Weighted Anderson clusters for the spin-(½, 1, ½) Heisenberg three-leg ladder

Each cell n ∈ ℤ has spins aₙ, bₙ and cₙ of lengths ½, 1 and ½ (ħ = 1), and

H = Σₙ [−aₙ·aₙ₊₁ − bₙ·bₙ₊₁ − cₙ·cₙ₊₁ + 2 (aₙ·bₙ + bₙ·cₙ)].

Bound the ground-state energy per cell, e, by sharing each coupling among its copies in a finite cluster, equally and then optimally.

Gaps and percentage ranges come from the printed, rounded bounds, and the ranges are rounded outwards (lower ends down, upper ends up).

If the translates of K add up to H, then e is at least K's lowest level. All bounds are verified and rounded outwards. On the consecutive sites b₁, c₁, a₂, b₂, c₂, a₃ (written b₁…a₃), equal shares give

K = −a₂·a₃ − b₁·b₂ − c₁·c₂ + 2 a₂·b₂ + b₁·c₁ + b₂·c₂.

The sectors of K begin at −4.904 for total spin 0 (6 multiplets), −4.713 for 1 (13), −3.737 for 2 (11), −2.270 for 3 (5) and 0.5 for 4 (1). So e ≥ −4.904.

The lowest multiplet has ⟨b₁·c₁⟩ = −0.94 and ⟨b₂·c₂⟩ = −0.84. To first order, moving part of a positive coupling to a copy with a higher mean raises the level. Optimizing and rounding gives

K = −a₂·a₃ − b₁·b₂ − c₁·c₂ + 2 a₂·b₂ + 2 b₂·c₂.

The sectors of K begin at −4.857 for total spin 0, −4.735 for 1, −4.463 for 2, −2.903 for 3 and 0.5 for 4. The lowest is a root of 16λ⁴ − 16λ³ − 384λ² + 436λ + 439. So e ≥ −4.857.

Matrix-product states of bond dimension χ give e ≤ −4.346 (χ = 2), −4.469 (χ = 4), −4.574 (χ = 8), −4.579 (χ = 16) and −4.580 (χ = 48). For 8 of the 17 clusters tried, picked by their results, the table has the lower bound with equal shares, that level's total spin, and the bound with optimized shares. A gap is the distance to −4.580 as a fraction of |e| ≈ 4.580.

cluster | spins | states | equal shares | total spin | gap | optimized | gap | time
a₁…c₂ | 6 | 144 | −4.857 | 0 | 6.0% | −4.857 | 6.0% | 0.02 s
b₁…b₃ | 7 | 432 | −4.788 | 1 | 4.5% | −4.718 | 3.0% | 0.04 s
a₁…b₃ | 8 | 864 | −4.748 | ½ | 3.7% | −4.691 | 2.4% | 0.1 s
a₁…c₃ | 9 | 1728 | −4.743 | 0 | 3.6% | −4.690 | 2.4% | 0.3 s
a₁…a₄ | 10 | 3456 | −4.705 | ½ | 2.7% | −4.660 | 1.7% | 0.3 s
c₁…c₄ | 10 | 3456 | −4.705 | ½ | 2.7% | −4.660 | 1.7% | 0.3 s
b₁…b₄ | 10 | 5184 | −4.713 | 1 | 2.9% | −4.642 | 1.4% | 0.3 s
a₁…b₄ | 11 | 10368 | −4.696 | ½ | 2.5% | −4.633 | 1.2% | 1 s

So −4.633 ≤ e ≤ −4.580. The lower bound comes from the row a₁…b₄, whose shares are listed below. Optimized, a₁…b₃ already beats the −4.696 of eleven spins with equal shares. On a₁…c₃ optimizing gains 0.053. With the rest kept equal, reweighting aₙ·aₙ₊₁, bₙ·bₙ₊₁ and cₙ·cₙ₊₁ alone recovers under 0.1% of the unrounded gain; aₙ·bₙ and bₙ·cₙ alone, over 99.9%.

On a₁…b₄, the rounded shares below, listed from left to right, prove e ≥ −4.633. At the optimum, some state of the lowest level gives all copies of a term one mean. The means are uncertified.

term | copies' means at equal shares | new shares | common mean at the optimum | trial state
aₙ·aₙ₊₁ | 0.19, 0.19, 0.19 | −0.3, −0.63, −0.07 | 0.183 | 0.167
bₙ·bₙ₊₁ | 0.73, 0.75, 0.79 | −0.29, −0.43, −0.28 | 0.727 | 0.660
cₙ·cₙ₊₁ | 0.18, 0.18 | −0.33, −0.67 | 0.184 | 0.167
aₙ·bₙ | −0.91, −0.85, −0.84, −0.95 | 0.16, 1, 0.83, 0.01 | −0.885 | −0.897
bₙ·cₙ | −0.93, −0.88, −0.89 | 0.17, 1.01, 0.82 | −0.885 | −0.897

The classical energy is −3.5, so fluctuations deepen it by 30.8 to 32.4%. Linear spin-wave theory gives −4.3070, above [−4.633, −4.580].

With coupling J on aₙ·bₙ and bₙ·cₙ, the cluster b₁…a₃ has these rounded best shares. The upper bounds use χ ≤ 16.

J | equal-share bound | shares of bₙ·cₙ | e ≥ | e ≤
0.5 | −2.289 | 0, 0.5 | −2.281 | −2.132
1 | −3.131 | 0, 1 | −3.108 | −2.878
3 | −6.747 | 0, 3 | −6.690 | −6.425
4 | −8.633 | 0, 4 | −8.573 | −8.334